The spectral gap from a supersymmetric partner

(a) On the line let W = −(1/4)e^(−x) + 3/2 + 3e^x and H₋ = −d²/dx² + W² − W′. Its gap Δ is the slowest relaxation rate of the diffusion dX = −2W(X)dt + √2·dB. Bound Δ.
(b) As in (a), with W = −(3/2)e^(−x) + 3/2 + 3e^x.

Bounds are rounded outwards (lower ones down, upper ones up). Percentages come from the rounded numbers as printed.

(a) With Q = d/dx + W, H₋ = Q†Q annihilates the normalizable exp(−∫W). QQ† has the same spectrum without that zero, so Δ is the lowest level of H = QQ† = −d²/dx² + V, with V = W² + W′. Put y = e^(−x) > 0, so that y′ = −y and V = y²/16 − y/2 + 3/4 + 12/y + 9/y².

As H = H₋ + 2W′ and
  y(2W′ − 24/7) = y²/2 − 24y/7 + 6 = (1/2)(y − 24/7)² + 6/49 ≥ 0
the Bakry–Émery bound is Δ ≥ 24/7 > 3.428.

For real w(x), integrating ‖ψ′ + wψ‖² by parts gives H = A†A + U, with A = d/dx + w and U = V + w′ − w². As A†A ≥ 0, Δ ≥ inf U, and a number lies under U if the difference can be written with no negative term.

With w = by + a, U = (1/16 − b²)y² − (2ab + b + 1/2)y + 3/4 − a² + 12/y + 9/y², and inf U is largest near a = 1.43 and b = −0.250. For w = 3/2 − y/4,
  w′ = y/4 and w² = y²/16 − 3y/4 + 9/4
  U = y/2 − 3/2 + 12/y + 9/y²
  y²(U − 327/88) = y³/2 − 459y²/88 + 12y + 9 = (y − 11/2)²(y/2 + 25/88) + 13/32 ≥ 0
so Δ ≥ 327/88 > 3.715.

With w = ky + b + a/y, U = (1/16 − k²)y² − (2bk + k + 1/2)y − 2ak − b² + 3/4 + (−2ab + a + 12)/y + (9 − a²)/y², and inf U is largest near a = 3.00, b = 1.00 and k = −0.250. For w = −y/4 + 1 + 3/y,
  w′ = y/4 + 3/y and w² = y²/16 − y/2 − 1/2 + 6/y + 9/y²
  U = y/4 + 5/4 + 9/y
  y(U − 17/4) = y²/4 − 3y + 9 = (1/4)(y − 6)² ≥ 0
so Δ ≥ 17/4 = 4.25.

No orthogonality is needed for an upper bound on the partner. Take ψ = φ = y^(13/5) e^(−2y/5), so that ψ′/φ = 2y/5 − 13/5. Averaging over the normalized φ², ⟨yⁿ⁺¹⟩/⟨yⁿ⟩ = (5n + 26)/4, so ⟨1/y²⟩ = 1/21, ⟨1/y⟩ = 4/21, ⟨y⟩ = 13/2 and ⟨y²⟩ = 403/8. Then
  kinetic = ⟨4y²/25 − 52y/25 + 169/25⟩ = 403/50 − 338/25 + 169/25 = 13/10
  potential = ⟨y²/16 − y/2 + 3/4 + 12/y + 9/y²⟩ = 403/128 − 13/4 + 3/4 + 16/7 + 3/7 = 3013/896
and Δ ≤ 13/10 + 3013/896 = 20889/4480 < 4.663.

So 4.250 ≤ Δ ≤ 4.663, a gap of 9.0% of Δ itself. Numerically (uncertified) Δ ≈ 4.5940. On the same scale the lower bounds 3.428, 3.715 and 4.250 miss it by 25%, 19% and 7.5%, and the upper by 1.5%.

(b) Put y = e^(−x) > 0, so that y′ = −y and V = 9y²/4 − 3y − 27/4 + 12/y + 9/y².

As H = H₋ + 2W′ and
  y(2W′ − 42/5) = 3y² − 42y/5 + 6 = 3(y − 7/5)² + 3/25 ≥ 0
the Bakry–Émery bound is Δ ≥ 42/5 = 8.4.

With w = ky + b + a/y, U = (9/4 − k²)y² − (2bk + k + 3)y − 2ak − b² − 27/4 + (−2ab + a + 12)/y + (9 − a²)/y², and inf U is largest near a = 3.00, b = 1.22 and k = −1.50. For w = −3y/2 + 5/4 + 3/y,
  w′ = 3y/2 + 3/y and w² = 9y²/4 − 15y/4 − 119/16 + 15/(2y) + 9/y²
  U = 9y/4 + 11/16 + 15/(2y)
  y(U − 89/10) = 9y²/4 − 657y/80 + 15/2 = (9/4)(y − 73/40)² + 39/6400 ≥ 0
so Δ ≥ 89/10 = 8.9.

Take ψ = φ = y⁵ e^(−5y/2), so that ψ′/φ = 5y/2 − 5. Averaging over the normalized φ², ⟨yⁿ⁺¹⟩/⟨yⁿ⟩ = (n + 10)/5, so ⟨1/y²⟩ = 25/72, ⟨1/y⟩ = 5/9, ⟨y⟩ = 2 and ⟨y²⟩ = 22/5. Then
  kinetic = ⟨25y²/4 − 25y + 25⟩ = 55/2 − 50 + 25 = 5/2
  potential = ⟨9y²/4 − 3y − 27/4 + 12/y + 9/y²⟩ = 99/10 − 6 − 27/4 + 20/3 + 25/8 = 833/120
and Δ ≤ 5/2 + 833/120 = 1133/120 < 9.45.

So 8.90 ≤ Δ ≤ 9.45, a gap of 5.9% of Δ itself. Numerically (uncertified) Δ ≈ 9.341. On the same scale the lower bounds 8.40 and 8.90 miss it by 10% and 4.7%, and the upper by 1.2%.